Stacking of close-packed layers, with V₂, V₃, V₅ and V₆

An infinite stack of close-packed layers has each layer in position A, B or C, unlike the one below. Let δₖ be 1 if layers i − k and i have the same position, and 0 otherwise. The energy is the sum over i of w = V₂δ₂ + V₃δ₃ + V₅δ₅ + V₆δ₆. Bound the least energy per layer, E₀, over all sequences, for (V₂, V₃, V₅, V₆) = (1, 3, 6, −1), (−4, 6, −2, −1) and (6, 2, 3, 3).

Call a layer h if its two neighbours have the same position, and c otherwise. Then δ₂ = 1 after h, δ₃ = 1 after cc, δ₅ = 1 after ccch, cchh, chhc, hccc or hhcc and δ₆ = 1 after ccccc, cchcc, chcch, chchh, chhhc, hcchc, hchch, hchhh, hhchc, hhhch or hhhhh. A sequence is a walk v → v′ on 16 states, the last four symbols, and w(x) is the cost of appending x. For any function u, u(v′) − u(v) telescopes, so E₀ ≥ min [w + u(v′) − u(v)] over all steps. Any cycle's mean cost is an upper bound, and the best u reaches the minimum mean cycle.

For (1, 3, 6, −1), no step is cheaper than appending c to chhh, so E₀ ≥ −1. Howard's policy iteration chooses one step p from each state, at first the cheapest. It keeps the best cycle, reroutes the states that miss it, and solves u(v) = w − (cycle mean) + u(v′) along p. The next round takes the steps of least w + u(v′). The table gives each round's p, after rerouting, and its u.

v | w(c) | w(h) | p₁ | u₁ | p₂ | u₂
cccc | 2 | 7 | h | 8 | h | 9
ccch | 0 | 7 | c | 1 | c | 5/3
cchc | 2 | 1 | h | 1 | h | 4/3
cchh | 6 | 1 | h | −1 | h | 2/3
chcc | 9 | 0 | h | 0 | h | 1
chch | 0 | 0 | c | 0 | h | 0
chhc | 9 | 1 | h | 0 | h | 1
chhh | −1 | 1 | c | −2 | c | −2/3
hccc | 3 | 7 | c | 11 | h | 9
hcch | −1 | 7 | c | 0 | c | 2/3
hchc | 3 | 0 | h | 0 | h | 1/3
hchh | 6 | 0 | h | −2 | h | −1/3
hhcc | 9 | 1 | h | 1 | h | 2
hhch | −1 | 1 | c | −1 | c | −1/3
hhhc | 9 | 0 | h | −1 | h | 0
hhhh | 0 | 0 | c | −1 | c | 1/3

Gaps are relative to the full range of the energy per layer, from the minimum to the maximum mean cycle, 119/15.
Round 1: repeating (ch) = 4H gives E₀ ≤ 0. The worst step, hccc → ccch, gives E₀ ≥ 7 + 1 − 11 = −3, a gap of 38%.
Round 2: repeating (hhchch) = 6H gives E₀ ≤ −1/3. Take u = u₂. Then no excess Δ = w + u(v′) − u(v) + 1/3 is negative:

v | u | Δ(c) | Δ(h)
cccc | 9 | 7/3 | 0
ccch | 5/3 | 0 | 19/3
cchc | 4/3 | 2 | 0
cchh | 2/3 | 20/3 | 0
chcc | 1 | 52/3 | 0
chch | 0 | 2/3 | 0
chhc | 1 | 31/3 | 0
chhh | −2/3 | 0 | 7/3
hccc | 9 | 10/3 | 0
hcch | 2/3 | 0 | 22/3
hchc | 1/3 | 4 | 0
hchh | −1/3 | 23/3 | 0
hhcc | 2 | 49/3 | 0
hhch | −1/3 | 0 | 4/3
hhhc | 0 | 34/3 | 0
hhhh | 1/3 | 0 | 1/3

Δ vanishes along chhh → hhhc → hhch → hchc → chch → hchh → chhh, which repeats (chchhh), the polytype 6H with layers ABCBAB, so E₀ = (2V₂ + 3V₆)/3 = −1/3. No other cycle ties. A cheapest fault, …(chchhh) chchchhh (chchhh)…, pays 2/3 on chch → hchc. Now vary V₆ alone. As E₀ is concave, certificates at the crossings and limits (not shown) prove the whole table.

a ground state | E₀ | range
(chchhh) = 6H | (2 + 3V₆)/3 | V₆ ≤ −1/3
(ch) = 4H | (1 + V₆)/2 | −1/3 ≤ V₆ ≤ 3
(chhhh) = 15R | (4 + 2V₆)/5 | 3 ≤ V₆ ≤ 14/3
(chh) = 9R | 8/3 | V₆ ≥ 14/3

For (−4, 6, −2, −1), no step is cheaper than appending h to cccc, so E₀ ≥ −4 − 2 = −6.

v | w(c) | w(h) | p₁ | u₁
cccc | 5 | −6 | h | 0
ccch | 0 | −6 | h | 1
cchc | 5 | −4 | h | 2
cchh | −2 | −4 | h | 2
chcc | 4 | −5 | h | 1
chch | 0 | −5 | h | 1
chhc | 4 | −4 | h | 3
chhh | −1 | −4 | h | 1
hccc | 6 | −6 | h | 0
hcch | −1 | −6 | h | 1
hchc | 6 | −5 | h | 1
hchh | −2 | −5 | h | 1
hhcc | 4 | −4 | h | 2
hhch | −1 | −4 | h | 2
hhhc | 4 | −5 | h | 2
hhhh | 0 | −5 | h | 0

Round 1: repeating (h) = 2H gives E₀ ≤ −5. Take u = u₁. Then no excess Δ = w + u(v′) − u(v) + 5 is negative:

v | u | Δ(c) | Δ(h)
cccc | 0 | 10 | 0
ccch | 1 | 6 | 0
cchc | 2 | 9 | 0
cchh | 2 | 4 | 0
chcc | 1 | 8 | 0
chch | 1 | 5 | 0
chhc | 3 | 8 | 0
chhh | 1 | 5 | 0
hccc | 0 | 11 | 0
hcch | 1 | 5 | 0
hchc | 1 | 11 | 0
hchh | 1 | 5 | 0
hhcc | 2 | 7 | 0
hhch | 2 | 3 | 0
hhhc | 2 | 9 | 0
hhhh | 0 | 7 | 0

Δ vanishes along hhhh → hhhh, which repeats (h), the polytype 2H with layers AB, so E₀ = V₂ + V₆ = −5. No other cycle ties. A cheapest fault, …(h) chhhh (h)…, pays 7 on hhhh → hhhc. Now vary V₃ alone.

a ground state | E₀ | range
(c) = 3C | V₃ − 1 | V₃ ≤ −13/3
(ccchh) = 5H | (2V₃ − 18)/5 | −13/3 ≤ V₃ ≤ −7/2
(h) = 2H | −5 | V₃ ≥ −7/2

For (6, 2, 3, 3), no step is cheaper than appending c to ccch, so E₀ ≥ 0.

v | w(c) | w(h) | p₁ | u₁ | p₂ | u₂ | p₃ | u₃ | p₄ | u₄
cccc | 5 | 9 | c | 0 | h | 3/2 | h | 0 | h | 0
ccch | 0 | 9 | c | −8 | c | −3 | c | −39/7 | c | −39/7
cchc | 5 | 6 | c | −3 | h | 3/2 | h | −15/7 | h | −15/7
cchh | 3 | 6 | c | −5 | c | 3 | c | 8/7 | c | 3/7
chcc | 5 | 9 | c | −3 | c | 2 | c | 1/7 | c | 1/7
chch | 0 | 9 | c | −11 | c | 0 | c | −33/7 | c | −33/7
chhc | 5 | 6 | c | −3 | h | 9/2 | c | 11/7 | h | 6/7
chhh | 3 | 6 | c | −5 | h | 9/2 | h | 5/7 | h | 5/7
hccc | 2 | 9 | c | −3 | h | 3/2 | c | −10/7 | c | −10/7
hcch | 3 | 9 | c | −5 | c | 0 | c | −18/7 | c | −18/7
hchc | 2 | 9 | c | −6 | h | 9/2 | c | −9/7 | c | −9/7
hchh | 3 | 9 | c | −5 | c | 3 | c | 8/7 | c | 3/7
hhcc | 5 | 6 | c | −3 | h | 3/2 | h | 0 | h | 0
hhch | 3 | 6 | c | −8 | c | 3 | c | −12/7 | c | −12/7
hhhc | 5 | 9 | c | −3 | h | 15/2 | c | 11/7 | c | 11/7
hhhh | 0 | 9 | c | −8 | c | 3 | c | −13/7 | c | −13/7

Gaps are relative to the full range, 39/7.
Round 1: repeating (c) = 3C gives E₀ ≤ 5. The worst step, cchc → chch, gives E₀ ≥ 6 − 11 + 3 = −2, a gap of 126%.
Round 2: repeating (ch) = 4H gives E₀ ≤ 9/2. The worst step, hhhc → hhcc, gives E₀ ≥ 5 + 3/2 − 15/2 = −1, a gap of 99%.
Round 3: repeating (hchcccc) = 7H gives E₀ ≤ 24/7. The worst step, chhc → hhch, gives E₀ ≥ 6 − 12/7 − 11/7 = 19/7, a gap of 13%.
Round 4: repeating (hchcccc) = 7H gives E₀ ≤ 24/7. Take u = u₄. Then no excess Δ = w + u(v′) − u(v) − 24/7 is negative:

v | u | Δ(c) | Δ(h)
cccc | 0 | 11/7 | 0
ccch | −39/7 | 0 | 81/7
cchc | −15/7 | 27/7 | 0
cchh | 3/7 | 0 | 20/7
chcc | 1/7 | 0 | 20/7
chch | −33/7 | 0 | 75/7
chhc | 6/7 | 5/7 | 0
chhh | 5/7 | 3/7 | 0
hccc | −10/7 | 0 | 10/7
hcch | −18/7 | 0 | 60/7
hchc | −9/7 | 0 | 15/7
hchh | 3/7 | 0 | 41/7
hhcc | 0 | 1/7 | 0
hhch | −12/7 | 0 | 33/7
hhhc | 11/7 | 0 | 16/7
hhhh | −13/7 | 0 | 39/7

Δ vanishes along chch → hchc → chcc → hccc → cccc → ccch → cchc → chch, which repeats (cccchch), the polytype 7H with layers ABCABCB, so E₀ = (2V₂ + 3V₃ + 2V₅)/7 = 24/7. No other cycle ties. A cheapest fault, …(cccchch) ccchch (cccchch)…, pays 10/7 on hccc → ccch. Now vary V₅ alone.

a ground state | E₀ | range
(ccchh) = 5H | (16 + 5V₅)/5 | V₅ ≤ −6/5
(cccchh) = 18R | (18 + 5V₅)/6 | −6/5 ≤ V₅ ≤ −18/23
(cccchch) = 7H | (18 + 2V₅)/7 | −18/23 ≤ V₅ ≤ 5
(cchch) = 15R | 4 | V₅ ≥ 5